A moment bootstrap for the t–J model on a chain with four-rings, hexagons and four sites per cell at n = 1/2

Spin-½ electrons move on an infinite one-dimensional lattice with sites A, B, C and D in each cell, and the operators c are projected so that no site is doubly occupied. Each cell's bonds, with the far end's cell offset in brackets, are of four types:
  α: A–B, B–D(1)
  β: A–C, D–C(1)
  γ: A–D
  δ: B–B(1)
Coordination numbers are 3 for A and D, 4 for B, and 2 for C.

  H = Σ_bonds [−t T_ij + J(S_i·S_j − (1/4) n_i n_j)],

with T_ij = Σ_σ (c†_iσ c_jσ + h.c.), n_i = n_i↑ + n_i↓ and S_i the spin at i. Here t = 1 and J = 1.5. There are n = 1/2 electrons per site, or 2 per cell, and e is the ground-state energy per site. Which families of operators raise the lower bound on e most?

Bounds on e are rounded outwards (lower ones down, upper ones up), and a tiny safety margin can shift even round values. Gaps and percentages come from the rounded bounds.

For any operators O_a, the matrix ⟨O_a† O_b⟩ is positive semidefinite. The expectation values (moments) of a ground state averaged over the symmetries of H obey this. So the least energy of all symmetric moments that do, and that have the given density, is a lower bound, which a sum of squares certifies. Sites are named by position, so B1 is site B of cell 1. The equations of motion
  [c↑(A0), H] = −[c↑(B0) + c↑(C0) + c↑(D0)] − 0.375 [n(B0) + n(C0) + n(D0)] c↑(A0) + 0.75([S(B0) + S(C0) + S(D0)]·σ c(A0))↑ + 0.5 n(A0) [c↑(B0) + c↑(C0) + c↑(D0)] − (S(A0)·σ [c(B0) + c(C0) + c(D0)])↑,
  [c↑(B1), H] = −[c↑(B0) + c↑(A1) + c↑(B2) + c↑(D2)] − 0.375 [n(B0) + n(A1) + n(B2) + n(D2)] c↑(B1) + 0.75([S(B0) + S(A1) + S(B2) + S(D2)]·σ c(B1))↑ + 0.5 n(B1) [c↑(B0) + c↑(A1) + c↑(B2) + c↑(D2)] − (S(B1)·σ [c(B0) + c(A1) + c(B2) + c(D2)])↑,
  [c↑(C1), H] = −[c↑(D0) + c↑(A1)] − 0.375 [n(D0) + n(A1)] c↑(C1) + 0.75([S(D0) + S(A1)]·σ c(C1))↑ + 0.5 n(C1) [c↑(D0) + c↑(A1)] − (S(C1)·σ [c(D0) + c(A1)])↑
suggest which O to try, with σ the Pauli matrices.

Positive density matrices on single bonds, kept throughout, give e ≥ −1.5001. At that optimum the amplitudes g = ⟨c†_i↑ c_j↑⟩ around site B have Σg² = 4 × 0.250² ≈ 0.250, above Pauli's limit ⟨n↑⟩(1 − ⟨n↑⟩) = 0.250 × 0.750 ≈ 0.188. Operators are taken from windows: those of radius 0 to 2, counted in bonds, around the sites A0 B0 hold 2, 7 and 15 sites. Taking as O every c_i and c†_i in the largest window gives −1.3931. That optimum has Σg² = 2 × 0.195² + 2 × 0.075² ≈ 0.087. The site is empty, spin up or spin down with probabilities 0.300, 0.350 and 0.350, and Cauchy–Schwarz limits Σg² to 0.300 × 0.350 ≈ 0.105. With windows of radius 0, 1 and 2 this bound is −1.5001, −1.4324 and −1.3931.

Upper bounds come from trial states. Uncorrelated sites, filled at random, have energy −9/64. A Fermi sea with one fixed spin direction on each site (a net spin of 0.25 per site) gives e ≤ −0.7799. Matrix-product states of bond dimension 16, 40 and 100 give e ≤ −0.9765, −0.9988 and −1.0029. A gap is the distance from a lower bound to −1.0029, relative to the energy −9/64 + 1.0029 ≈ 0.8623 gained over the uncorrelated sites.

Each round now tries every remaining family and keeps the best. One-site operators fill the window of radius 2, and the others that of radius 1, which has 7 bonds. Here a pair i, j is a bond; a triple i, j, k is any three connected sites; l is two bonds from i; ñ_i = n_i − 2/3. Adjoints and all spin components are included. The 5-site ρ is the density matrix of the sites B0 A1 B1 C1 D1. A ground state also has ⟨[H, O]⟩ = 0, which is tried for number-conserving O of low degree whose equation needs no new moments. Trials above a size limit were skipped. Each entry is the rise of the rounded lower bound, in percent of the distance 0.3902 from −1.3931 to the upper bound, and 0 stands for anything under 0.05.
family | new moments at first | round 1 | round 2 | round 3 | round 4 | round 5
{n_i, S_i, c†_i c_j} | 204 | 16.4 | 1.8 | 0.2 | 0.2 | 0
c_i c_j | 34 | 0 | 0 | 0 | 0 | 0
ñ_i c_j | 138 | 1.5 | 6.2 | 1.6 | 1.6 | kept
S_i c_j | 181 | 59.0 | kept | kept | kept | kept
c†_i c_j c_k | 1092 | 4.8 | 12.4 | not tried | not tried | not tried
ñ_i ñ_j c_k | 536 | 0.4 | 0.1 | 0.6 | not tried | not tried
c†_i c_l | 102 | 0 | 0 | 0 | 0 | 0
S_i c_l | 305 | 0 | 5.8 | 3.5 | kept | kept
5-site ρ | 545 | 54.4 | 13.0 | kept | kept | kept
⟨[H, O]⟩ = 0 | 0 | no equations | no equations | 0.2 | 0.1 | 0.5
Once S_i c_j is in, the gain from c†_i c_j c_k grows from 4.8% to 12.4%. Once S_i c_j is in, the gain from S_i c_l grows from 0% to 5.8%. Most of what 5-site ρ offered in round 1 is also supplied by S_i c_j. Most of what {n_i, S_i, c†_i c_j} offered in round 1 is also supplied by S_i c_j.

In the ladder each row adds to those above it. The last columns are some uncertified means at one optimum. Sums and limits use their unrounded values.
added | moments | largest matrix | seconds for this solve alone | lower bound | gap | T_ij on α | T_ij on β | T_ij on γ | T_ij on δ | S_i·S_j on δ | Σg² | its Cauchy–Schwarz limit
bonds only | 15 | 2 | <0.1 | −1.5001 | 58% | 1.000 | 1.000 | 1.000 | 1.000 | −0.0002 | 0.250 | 0.125
c_i | 44 | 15 | <0.1 | −1.3931 | 45% | 0.778 | 0.632 | 0.316 | 0.298 | −0.413 | 0.087 | 0.105
S_i c_j | 225 | 29 | <0.1 | −1.1630 | 19% | 0.426 | 0.599 | 0.463 | 0.430 | −0.143 | 0.046 | 0.122
5-site ρ | 717 | 30 | 0.5 | −1.1124 | 13% | 0.402 | 0.564 | 0.525 | 0.473 | −0.137 | 0.048 | 0.121
S_i c_l | 1059 | 47 | 1 | −1.0989 | 11% | 0.431 | 0.582 | 0.471 | 0.436 | −0.126 | 0.047 | 0.123
ñ_i c_j | 1258 | 61 | 1 | −1.0925 | 10% | 0.435 | 0.581 | 0.479 | 0.442 | −0.116 | 0.048 | 0.123
⟨[H, O]⟩ = 0 | 1258 | 61 | 1 | −1.0907 | 10% | 0.429 | 0.590 | 0.476 | 0.426 | −0.115 | 0.046 | 0.123
A spin with four neighbours has Σ_j S_i·S_j ≥ −1.5. In the row 'c_i', site B holds a spin with probability 0.700, which allows −1.050, yet the sum is −1.119. The later rows respect this to 0.01 at that site.

From the bound −1.0907 after round 5, leaving out c_i costs 0.1329; S_i c_j costs 0.0659; 5-site ρ costs 0.0220; S_i c_l costs 0.0129; ñ_i c_j costs 0.0079; ⟨[H, O]⟩ = 0 costs 0.0018.

The gap 0.0878 of the best bound splits among the terms of H by the difference of their uncertified means:
term | coefficient per site | mean in the bound | in the best trial state | part of the gap
T_ij on α bonds | −0.5 | 0.4286 | 0.4188 | 0.0049
S_i·S_j on α bonds | 0.75 | −0.1169 | −0.0889 | 0.0210
n_i n_j on α bonds | −0.1875 | 0.2635 | 0.2557 | 0.0015
T_ij on β bonds | −0.5 | 0.5902 | 0.5351 | 0.0276
S_i·S_j on β bonds | 0.75 | −0.0712 | −0.0516 | 0.0147
n_i n_j on β bonds | −0.1875 | 0.1192 | 0.1302 | −0.0021
T_ij on γ bonds | −0.25 | 0.4757 | 0.4288 | 0.0117
S_i·S_j on γ bonds | 0.375 | −0.1334 | −0.1664 | −0.0124
n_i n_j on γ bonds | −3/32 | 0.2351 | 0.2830 | −0.0045
T_ij on δ bonds | −0.25 | 0.4263 | 0.4087 | 0.0044
S_i·S_j on δ bonds | 0.375 | −0.1148 | −0.0719 | 0.0161
n_i n_j on δ bonds | −3/32 | 0.2964 | 0.2461 | 0.0047
These approximate parts add up to 0.0876.

Result: −1.0907 ≤ e ≤ −1.0029, a gap of 10%. The best mean-field energy found, −0.7799, is too high by 0.2230 to 0.3108.